Ising network of six spins with a staggered mode

With Pauli matrices X, Y, Z, and no cut-off on the quanta, whose energy is the unit,
H = h + a†a + gV(a + a†), g = 0.2,
h = 0.5(X₁ + X₂ + X₃ + X₄ + X₅ + X₆) + 0.25(Z₁Z₂ + Z₁Z₄ + Z₁Z₆ + Z₂Z₃ + Z₂Z₄ + Z₂Z₅ + Z₃Z₄ + Z₃Z₆ + Z₄Z₅ + Z₅Z₆),
V = Z₁ − Z₂ + Z₃ − Z₄ + Z₅ − Z₆.
Enclose the lowest energy E.

Bounds are rounded outwards (lower ones down, upper ones up). Gaps come from the printed numbers.

h has the lowest level −3.331. With |A|² = A†A, dropping |a + gV|² leaves h − 0.04V² ≥ −4.206, where
V² = 6 − 2(Z₁Z₂ − Z₁Z₃ + Z₁Z₄ − Z₁Z₅ + Z₁Z₆ + Z₂Z₃ − Z₂Z₄ + Z₂Z₅ − Z₂Z₆ + Z₃Z₄ − Z₃Z₅ + Z₃Z₆ + Z₄Z₅ − Z₄Z₆ + Z₅Z₆).
The bound ignores the commutators
C = [h, V] = −i(Y₁ − Y₂ + Y₃ − Y₄ + Y₅ − Y₆),
D = [V, C] = −2(X₁ + X₂ + X₃ + X₄ + X₅ + X₆),
C†C = 6 − 2(Y₁Y₂ − Y₁Y₃ + Y₁Y₄ − Y₁Y₅ + Y₁Y₆ + Y₂Y₃ − Y₂Y₄ + Y₂Y₅ − Y₂Y₆ + Y₃Y₄ − Y₃Y₅ + Y₃Y₆ + Y₄Y₅ − Y₄Y₆ + Y₅Y₆).

Eigenstates have ⟨[H, Va]⟩ = ⟨(C − V)a − gV²⟩ = 0. Adding cg times this and its adjoint turns the square into |a + g(1 − c)V − gcC|², and leaves h − g²[(1 + c²)V² − c(1 − c)D + c²C†C]. Its lowest level, a lower bound on E for any c, is at least −4.199 at c = 0.03, −4.196 at 0.05, −4.195 at 0.1, −4.201 at 0.15 and −4.214 at 0.2 (near the best of eleven values tried, 10 ms in all). For c = 0.1 the operator is
h − 0.0404V² + 0.0036D − 0.0004C†C = −0.2448 + 0.4928(X₁ + X₂ + X₃ + X₄ + X₅ + X₆) + 0.0008(Y₁Y₂ − Y₁Y₃ + Y₁Y₄ − Y₁Y₅ + Y₁Y₆ + Y₂Y₃ − Y₂Y₄ + Y₂Y₅ − Y₂Y₆ + Y₃Y₄ − Y₃Y₅ + Y₃Y₆ + Y₄Y₅ − Y₄Y₆ + Y₅Y₆) + 0.3308(Z₁Z₂ + Z₁Z₄ + Z₁Z₆ + Z₂Z₃ + Z₂Z₅ + Z₃Z₄ + Z₃Z₆ + Z₄Z₅ + Z₅Z₆) − 0.0808(Z₁Z₃ + Z₁Z₅ + Z₂Z₆ + Z₃Z₅ + Z₄Z₆) + 0.1692Z₂Z₄.

The adiabatic bound works with the coordinate q = (a + a†)/2 instead. The zero-point energy of an oscillator of frequency κ gives a†a ≥ (1 − κ²)q² − (1 − κ)/2, and what is left can be minimized at each q. The lowest level of h + 0.4qV is concave in q, so it lies above its chords, and its slope is at most 2.4 in size. At q = 0, ±0.2, …, ±1.4 it is at least −3.332, −3.539, −3.889, −4.275, −4.682, −5.102, −5.531, −5.968. With κ = 0.2 the worst piece is −2.957 − 2.145q + 0.96q² − 0.4, at q ≈ 1.117, so E ≥ −4.556. A finer and wider grid gives −4.555 at κ = 0.2, and a coherent state at q = 1.05 gives E ≤ −4.105.

Ritz gives −3.757 with 1 quantum, −3.973 with 2, −4.117 with 4 and −4.136746 with 8. From below, E ≥ x if every 64×64 pivot Fₙ = h + n − x − (n + 1)g²VFₙ₊₁⁻¹V is positive, where a completed square shows Fₙ ≥ n/2 for large n. With that and Ritz at 19 quanta, E is in [−4.1367834, −4.1367833] (70 ms). Relative to the shift from h's level (≈ 0.806) the gaps are 8.6% (square), 7.2% (commutator) and 52% (adiabatic).

uncertified means | h | V² | D | C†C
lowest level at c = 0 | −3.11 | 27.30 | 6.63 | 3.25
at c = 0.1 | −3.10 | 27.69 | 6.47 | 3.37
Ritz state, with ⟨a†a⟩ ≈ 1.1 | −3.00 | 28.87 | 5.81 | 5.01

As g varies, with the lower bounds on the left:
g | square | commutator (c) | adiabatic (κ) | E | coherent state
0.05 | −3.371 | −3.369 (0.2) | −3.438 (0.82) | [−3.362, −3.361] | −3.331
0.1 | −3.503 | −3.496 (0.15) | −3.682 (0.55) | [−3.468, −3.467] | −3.378
0.15 | −3.764 | −3.753 (0.1) | −4.041 (0.35) | [−3.702, −3.701] | −3.637
0.2 | −4.206 | −4.195 (0.1) | −4.555 (0.2) | [−4.137, −4.136] | −4.105
0.3 | −5.733 | −5.724 (0.05) | −6.152 (0.1) | [−5.684, −5.683] | −5.671
0.4 | −8.095 | −8.088 (0.03) | −8.540 (0.05) | [−8.057, −8.056] | −8.048